Quantum Max Cut on a graph with 10 vertices and 14 edges

On 10 qubits, hᵢⱼ = (1 − SWAPᵢⱼ)/2 projects on a singlet. Bound the top eigenvalue λ of Σ hᵢⱼ over the 14 edges 1–2, 1–9, 2–3, 3–4, 3–5, 4–5, 4–7, 5–6, 6–7, 6–10, 7–8, 8–9, 8–10, 9–10.

Bounds are rounded outwards (lower ones down, upper ones up). Percentages come from the printed bounds, and the share of λ that the matching achieves is rounded down.

Any state's score bounds λ from below. A maximum cut, {1,3,5,7,10} | {2,4,6,8,9}, misses 3–5, 8–9, and scores 12/2 as a product state. Singlets on the matching 1–2, 3–5, 4–7, 6–10, 8–9 leave 1/4 on the other edges, and score 5 + 9/4 = 7.25.

From above, a star of d edges has Σh ≤ (d+1)/2, so the positive parts of 2⟨h⟩ − 1 form a fractional matching. Its dual, yᵢ + yⱼ ≥ 1 with y = 1/2 on every vertex, gives λ ≤ (14 + 5)/2 = 9.5.

Squares of Hermitian operators are nonnegative, and expand by h² = h and {hᵢⱼ, hᵢₖ} = (hᵢⱼ + hᵢₖ − hⱼₖ)/2. Images are under the 4 symmetries generated by (4 5)(6 7)(8 10) and (1 2)(3 9)(4 8)(5 10).
  (6 − 2h₁,₂ − 5h₁,₉)² = 36 − 15h₁,₂ − 30h₁,₉ − 5h₂,₉, weight 8, 2 images
  (5 − 3(h₄,₇ + h₇,₈) − h₆,₇)² = 25 − 15(h₄,₇ + h₇,₈) − 6h₆,₇ − 1.5(h₄,₆ + h₆,₈) − 4.5h₄,₈, weight 7, 2 images
  (7 − 4(h₄,₇ + h₇,₈) − 2h₆,₇)² = 49 − 28(h₄,₇ + h₇,₈) − 16h₆,₇ − 4(h₄,₆ + h₆,₈) − 8h₄,₈, weight 5, 2 images
  (3 − 2(h₃,₄ + h₃,₅ + h₄,₅))² = 9 − 6(h₃,₄ + h₃,₅ + h₄,₅), weight 41, 2 images
The weighted sum is ≥ 0, with constant 2×8×36 + 2×7×25 + 2×5×49 + 2×41×9 = 2154. Dropping non-edges, each coefficient of −h should reach 246:
  1–2: 2×8×15 = 240, short by 6
  1–9, 2–3: 8×30 = 240, short by 6 each
  3–4, 3–5, 8–9, 9–10: 41×6 = 246
  4–5, 8–10: 41×6 = 246
  4–7, 5–6, 6–10, 7–8: 7×15 + 5×28 = 245, short by 1 each
  6–7: 2×7×6 + 2×5×16 = 244, short by 2
Since h ≤ 1, λ ≤ (2154 + 24)/246 < 8.8537.

Diagonalization certifies 8.34044 ≤ λ ≤ 8.34045. Measured from the lower end, the stars are 14% off and these squares 6.2%. At level k of a hierarchy, a semidefinite program finds the best sum of squares of degree-k polynomials in Paulis or swaps:
  Pauli level 1 (16 moments): λ ≤ 11.4953, 38% off
  swap level 1 (194 moments, 0.1 s): λ ≤ 8.4826, 1.7% off
  Pauli level 2 (194 moments, 0.4 s): λ ≤ 8.3657, 0.30% off
  swap level 1 plus products of two edges (592 moments, 2 s): λ ≤ 8.34045, <0.001% off

Uncertified ⟨h⟩ at swap level 1 (in brackets, the top eigenstate), for one edge of each symmetry class: 0.56 (0.53) on 1–2, 0.86 (0.90) on 1–9, 0.39 (0.31) on 3–4, 0.67 (0.75) on 4–5, 0.69 (0.66) on 4–7, 0.54 (0.61) on 6–7.

Total spin 5 scores 0. For each lower total spin S, the top eigenvalue, and its bound from swap level 1 with ⟨hS²⟩ = S(S+1)⟨h⟩ imposed:
  S = 4, irrep [9,1], dimension 10 − 1 = 9: x/2 ≈ 2.707, where x² − 8x + 14 = 0; bound 2.742
  S = 3, irrep [8,2], dimension 45 − 10 = 35: 4.818; bound 5.140
  S = 2, irrep [7,3], dimension 120 − 45 = 75: 6.550; bound 6.950
  S = 1, irrep [6,4], dimension 210 − 120 = 90: 7.768; bound 8.091
  S = 0, irrep [5,5], dimension 252 − 210 = 42: 8.340; bound 8.460
Only S = 0 has a bound reaching λ.

By the printed squares alone, the matching achieves 7.25/8.8537 ≥ 81.8% of λ.